CH₄⁹⁺ as a square pyramid: a lower bound from the local energy, built term by term

An electron moves around these fixed nuclei, with positions (x, y, z) in bohr:
  1: charge 6 at (0, 0, 0.003)
  2: charge 1 at (0.17, 0, −0.165)
  3: charge 1 at (0, 0.17, −0.165)
  4: charge 1 at (−0.17, 0, −0.165)
  5: charge 1 at (0, −0.17, −0.165)
E is the ground-state energy. In atomic units, without the constant repulsion between the nuclei, H = −∇²/2 + V, where V is the sum over the nuclei of −(charge)/(distance from the nucleus). Write Δ for ∇².
A variational calculation with many Gaussians gives E ≈ −33.428 (computed). The task is to prove a lower bound without a basis set.

Terms that are alike share a coefficient, and are written as sums:
  Σ is over all the nuclei
  Σ_A is over nucleus 1
  Σ_B is over nuclei 2, 3, 4 and 5
  Σ_K is over the pairs (1, 2), (1, 3), (1, 4) and (1, 5), 0.24 apart
  Σ_M is over the pairs (2, 4) and (3, 5), 0.34 apart
  Σ_T is over the triples (1, 2, 3), (1, 2, 5), (1, 3, 4) and (1, 4, 5)
  Σ_U is over the triples (1, 2, 4) and (1, 3, 5)
Inside a sum, a, b and d are the electron's distances from the first, second and third nucleus. So |∇a| = 1 and Δa = 2/a, and c = ∇a·∇b is the cosine of the angle between the directions to the two nuclei. Also r² = x² + y² + z².

The local energy of φ = exp(−S) is
  W = Hφ/φ = V + ΔS/2 − |∇S|²/2.
For any state ψ, integration by parts gives ⟨ψ|H − W|ψ⟩ = ∫|∇ψ − ψ∇φ/φ|²/2 ≥ 0, so E ≥ inf W (Barta's inequality). Here S must be finite inside the region. It may have cusps, but no kink across a surface, which would add a delta function to W. W is concave in the coefficients of S, so optimizing them is a convex problem with one constraint for each configuration, and only a few constraints are active. Adding a multiple of f to S changes W at the rate Δf/2 − ∇S·∇f. It can raise the best bound by at most its coefficient times the sum of these rates, weighted by the active constraints' Lagrange multipliers. Limits are for ε → 0⁺. Where W diverges, the constraint is that its leading coefficient is not negative, and the rates are those of that coefficient. The rates use the printed coefficients. Multipliers and optimized values are only computed. The multipliers add up to 1, apart from those where W diverges, and negligible ones are left out. “Proved” means that W ≥ the bound was verified for all configurations by interval arithmetic on boxes, with 1/r as a coordinate far away, and with each pole bounded through its coefficient. Proved bounds are rounded down, and the gaps and their percentages come from the bounds and E as printed.

Start with S = α Σ_A(a) + β Σ_B(a), a product of orbitals on all the nuclei. W's poles at the nuclei must not be negative, so α ≥ 6 and β ≥ 1. But far away all the ∇a are parallel, so |∇S|² tends to at least 100, and the best bound is only −50. S needs each cusp only near its own nucleus.

Each new term comes from a scan of simple ones, with additive constants sized from the variational calculation. Every candidate in turn is added, with all the coefficients roughly optimized, and one is picked by how close its bound comes to the computed E, with a penalty for a long formula. The other candidates shown are sampled afterwards, favouring those that gain, but leaving out any that beat it or nearly tie. Pairs of the candidates shown are tried too, though some may be skipped. A pair is kept only if it looks clearly better than those tried that include the term picked and have no tiny coefficient. The search also tries dropping a term that it added earlier, or changing any additive constant in it. These tries are reported only when they are adopted.

Round 1. About 180 candidates are tried for a term γf, including these:
  f = Σ_T(abd/(a + b + d)²).
  f = Σ_K(ln(0.1 + (a − b)²)), Δf = Σ_K(4(a − b)/(a(0.1 + (a − b)²)) − 4(a − b)/(b(0.1 + (a − b)²)) + 4(1 − c)/(0.1 + (a − b)²) + 8(a − b)²(c − 1)/(0.1 + (a − b)²)²).
  f = ln(10 Σ_A(exp(−5a)) + Σ_B(exp(−5a))).
  f = Σ_M(ln(0.1 + (a − b)²)), Δf = Σ_M(4(a − b)/(a(0.1 + (a − b)²)) − 4(a − b)/(b(0.1 + (a − b)²)) + 4(1 − c)/(0.1 + (a − b)²) + 8(a − b)²(c − 1)/(0.1 + (a − b)²)²).
With all the coefficients optimized again:
  f | best γ | bound
  Σ_T(abd/(a + b + d)²) | 2.1 | −35.9
  Σ_K(ln(0.1 + (a − b)²)) | −0.098 | −35.0
  ln(10 Σ_A(exp(−5a)) + Σ_B(exp(−5a))) | −1.0 | −34.4
  Σ_M(ln(0.1 + (a − b)²)) | −0.10 | −40.9
Keep ln(10 Σ_A(exp(−5a)) + Σ_B(exp(−5a))), so that S = α Σ_A(a) + β Σ_B(a) + γ ln(10 Σ_A(exp(−5a)) + Σ_B(exp(−5a))).
With γ = −1, β = 0.23 and α = 1.74, E ≥ −34.44 is proved, which leaves a gap of 1.0 to the computed E.
At the optimum, the active constraints are:
  (1) (0, 0, 0.113), 0.11 from nucleus 1: multiplier 0.49
  (2) (0, 0, −0.23), 0.18 from nuclei 2, 3, 4 and 5: multiplier 0.46
  (3) (0.13, 0.13, −0.01), 0.18 from nucleus 1: multiplier 0.05

Round 2. About 170 candidates are tried for a term δf, including these:
  f = Σ_K(ln(0.03 + (a − b)²)), Δf = Σ_K(4(a − b)/(a(0.03 + (a − b)²)) − 4(a − b)/(b(0.03 + (a − b)²)) + 4(1 − c)/(0.03 + (a − b)²) + 8(a − b)²(c − 1)/(0.03 + (a − b)²)²).
  f = Σ_K(ln(0.1 + (a − b)²)).
  f = Σ_K(a/(0.5 + b)), Δf = Σ_K(2/(a(0.5 + b)) − 2a/(b(0.5 + b)²) − 2c/(0.5 + b)² + 2a/(0.5 + b)³).
  f = Σ_K(b/(0.5 + a)), Δf = Σ_K(2/(b(0.5 + a)) − 2b/(a(0.5 + a)²) − 2c/(0.5 + a)² + 2b/(0.5 + a)³).
With all the coefficients optimized again:
  f | rates at (1), (2), (3) | weighted sum | best δ | bound
  Σ_K(ln(0.03 + (a − b)²)) | −110, 69, 81 | −18 | −0.0050 | −34.34
  Σ_K(ln(0.1 + (a − b)²)) | −55, 28, 24 | −13 | −0.020 | −34.20
  Σ_K(a/(0.5 + b)) | 5.9, −17, −7.8 | −5.3 | −0.13 | −33.85
  Σ_K(b/(0.5 + a)) | −31, 20, −1.1 | −6.0 | −0.14 | −33.78
Keep Σ_K(b/(0.5 + a)), so that S = α Σ_A(a) + β Σ_B(a) + γ ln(10 Σ_A(exp(−5a)) + Σ_B(exp(−5a))) + δ Σ_K(b/(0.5 + a)).
With δ = −0.15, γ = −0.665, β = 0.517 and α = 2.66, E ≥ −33.79 is proved, which leaves a gap of 0.36.
At the optimum, the active constraints are:
  (1) (0, 0, 0.15), 0.15 from nucleus 1: multiplier 0.63
  (2) (0, 0, −0.14), 0.14 from nucleus 1: multiplier 0.32
  (3) (0.2, 0, −0.16), 0.030 from nucleus 2: multiplier 0.05

Round 3. About 160 candidates are tried for a term ηf, including these:
  f = Σ_A(ln(0.2 + a)), Δf = Σ_A(2/(a(0.2 + a)) − 1/(0.2 + a)²).
  f = Σ_T(abd/(a + b + d)²).
  f = √(0.03 + r²), Δf = 3/√(0.03 + r²) − r²/((0.03 + r²)√(0.03 + r²)).
  f = ln(Σ(exp(−12a))), for which, with m for the sum, ∇m = Σ((−12 exp(−12a))∇a), Δm = Σ((144 − 24/a) exp(−12a)) and Δf = Δm/m − |∇m|²/m².
With all the coefficients optimized again:
  f | rates at (1), (2), (3) | weighted sum | best η | bound
  Σ_A(ln(0.2 + a)) | −6.0, 1.3, −8.4 | −3.8 | −0.065 | −33.550
  Σ_T(abd/(a + b + d)²) | −1.3, −1.0, 8.8 | −0.70 | −0.27 | −33.713
  √(0.03 + r²) | 0.73, 2.6, −1.8 | 1.2 | 0.21 | −33.554
  ln(Σ(exp(−12a))) | 21, 6.2, −260 | 2.2 | no gain (meaning under about 1% of what is left to gain)
Keep Σ_A(ln(0.2 + a)), so that S = α Σ_A(a) + β Σ_B(a) + γ ln(10 Σ_A(exp(−5a)) + Σ_B(exp(−5a))) + δ Σ_K(b/(0.5 + a)) + η Σ_A(ln(0.2 + a)).
With η = −0.065, δ = −0.13, γ = −0.69, β = 0.4804 and α = 2.765, E ≥ −33.553 is proved, which leaves a gap of 0.13.
At the optimum, the active constraints are:
  (1) (0.11, 0.11, −0.12), 0.13 from nuclei 2 and 3: multiplier 0.485
  (2) (0, 0, 0.08), 0.077 from nucleus 1: multiplier 0.26
  (3) (0, 0, 0.83), 0.83 from nucleus 1: multiplier 0.18
  (4) (0, 0, −0.14), 0.14 from nucleus 1: multiplier 0.07
  (5) (0, 0.22, −0.12), 0.067 from nucleus 3: multiplier 0.005

Round 4. About 150 candidates are tried for a term ζf, including these:
  f = Σ_B(1/(0.1 + a²)), Δf = Σ_B(8a²/(0.1 + a²)³ − 6/(0.1 + a²)²).
  f = Σ_M(ln(a + b)), Δf = Σ_M(2/(a(a + b)) + 2/(b(a + b)) − 2(1 + c)/(a + b)²).
  f = Σ_K((a − b)³), Δf = Σ_K(−6a²/b + 30a + 6b²/a − 30b − 12ac + 12bc).
  f = Σ_B(1/(0.01 + a²)), Δf = Σ_B(8a²/(0.01 + a²)³ − 6/(0.01 + a²)²).
With all the coefficients optimized again:
  f | rates at (1), (2), (3), (4), (5) | weighted sum | best ζ | bound
  Σ_B(1/(0.1 + a²)) | −240, 270, 53, −560, −58 | −76 | −0.0013 | −33.486
  Σ_M(ln(a + b)) | 17, −25, −15, 76, −0.25 | 4.4 | 0.0044 | −33.540
  Σ_K((a − b)³) | 0.12, 4.0, −0.021, −0.84, −0.89 | 1.0 | 0.064 | −33.510
  Σ_B(1/(0.01 + a²)) | −190, 1700, 63, −680, −5000 | 290 | 0.000024 | −33.548
Keep Σ_B(1/(0.1 + a²)), so that S = α Σ_A(a) + β Σ_B(a) + γ ln(10 Σ_A(exp(−5a)) + Σ_B(exp(−5a))) + δ Σ_K(b/(0.5 + a)) + η Σ_A(ln(0.2 + a)) + ζ Σ_B(1/(0.1 + a²)).
With ζ = −0.0013, η = −0.085, δ = −0.137, γ = −0.71, β = 0.464 and α = 2.737, E ≥ −33.488 is proved, which leaves a gap of 0.060.
At the optimum, the active constraints are:
  (1) (0, 0.19, −0.06), 0.11 from nucleus 3: multiplier 0.49
  (2) (0.17, 0.17, −0.07), 0.19 from nuclei 2 and 3: multiplier 0.23
  (3) (0, 0, 0.21), 0.21 from nucleus 1: multiplier 0.2
  (4) (0, 0, −0.032), 0.035 from nucleus 1: multiplier 0.08

Round 5. About 140 candidates are tried for a term κf, including these:
  f = Σ_M((a − b)²/(a + b)²), Δf = Σ_M(4(a − b)/(a(a + b)²) − 4(a − b)/(b(a + b)²) + 4(1 − c)/(a + b)² − 4(a − b)²/(a(a + b)³) − 4(a − b)²/(b(a + b)³) + 12(1 + c)(a − b)²/(a + b)⁴).
  f = Σ_A(ln(0.03 + a²)), Δf = Σ_A(6/(0.03 + a²) − 4a²/(0.03 + a²)²).
  f = Σ_A(1/(0.1 + a²)), Δf = Σ_A(8a²/(0.1 + a²)³ − 6/(0.1 + a²)²).
  f = x²y²/(0.01 + r²)³, Δf = 2x²/(0.01 + r²)³ + 2y²/(0.01 + r²)³ − 66x²y²/(0.01 + r²)⁴ + 48r²x²y²/(0.01 + r²)⁵.
  f = Σ_K(1/(0.1 + ab)), Δf = Σ_K(−2a/(b(0.1 + ab)²) − 2b/(a(0.1 + ab)²) − 2c/(0.1 + ab)² + 2a²/(0.1 + ab)³ + 2b²/(0.1 + ab)³ + 4abc/(0.1 + ab)³).
  f = Σ_U(abd/(a + b + d)²).
With all the coefficients optimized again:
  f | rates at (1), (2), (3), (4) | weighted sum | best κ | bound
  Σ_M((a − b)²/(a + b)²) | −13, 2.4, 2.0, 27 | −3.3 | −0.00059 | −33.484
  Σ_A(ln(0.03 + a²)) | −9.0, −19, −18, 82 | −5.8 | −0.0017 | −33.478
  Σ_A(1/(0.1 + a²)) | 32, 72, 65, −250 | 25 | 0.00038 | −33.479
  x²y²/(0.01 + r²)³ | 290, −160, 0, 0 | 110 | 0.000014 | −33.485
  Σ_K(1/(0.1 + ab)) | 77, 220, 360, −1500 | 40 | 0.00036 | −33.475
  Σ_U(abd/(a + b + d)²) | 0.086, −0.49, −0.99, 6.5 | 0.25 | 0.045 | −33.477
Keep Σ_K(1/(0.1 + ab)), so that S = α Σ_A(a) + β Σ_B(a) + γ ln(10 Σ_A(exp(−5a)) + Σ_B(exp(−5a))) + δ Σ_K(b/(0.5 + a)) + η Σ_A(ln(0.2 + a)) + ζ Σ_B(1/(0.1 + a²)) + κ Σ_K(1/(0.1 + ab)).
With κ = 0.0004, ζ = −0.0018, η = −0.08, δ = −0.1407, γ = −0.722, β = 0.462 and α = 2.6821, E ≥ −33.477 is proved, which leaves a gap of 0.049.

In all, S = 2.6821 Σ_A(a) + 0.462 Σ_B(a) − 0.722 ln(10 Σ_A(exp(−5a)) + Σ_B(exp(−5a))) − 0.1407 Σ_K(b/(0.5 + a)) − 0.08 Σ_A(ln(0.2 + a)) − 0.0018 Σ_B(1/(0.1 + a²)) + 0.0004 Σ_K(1/(0.1 + ab))
gives E ≥ −33.477. The gap is 0.15% of the binding energy, −E.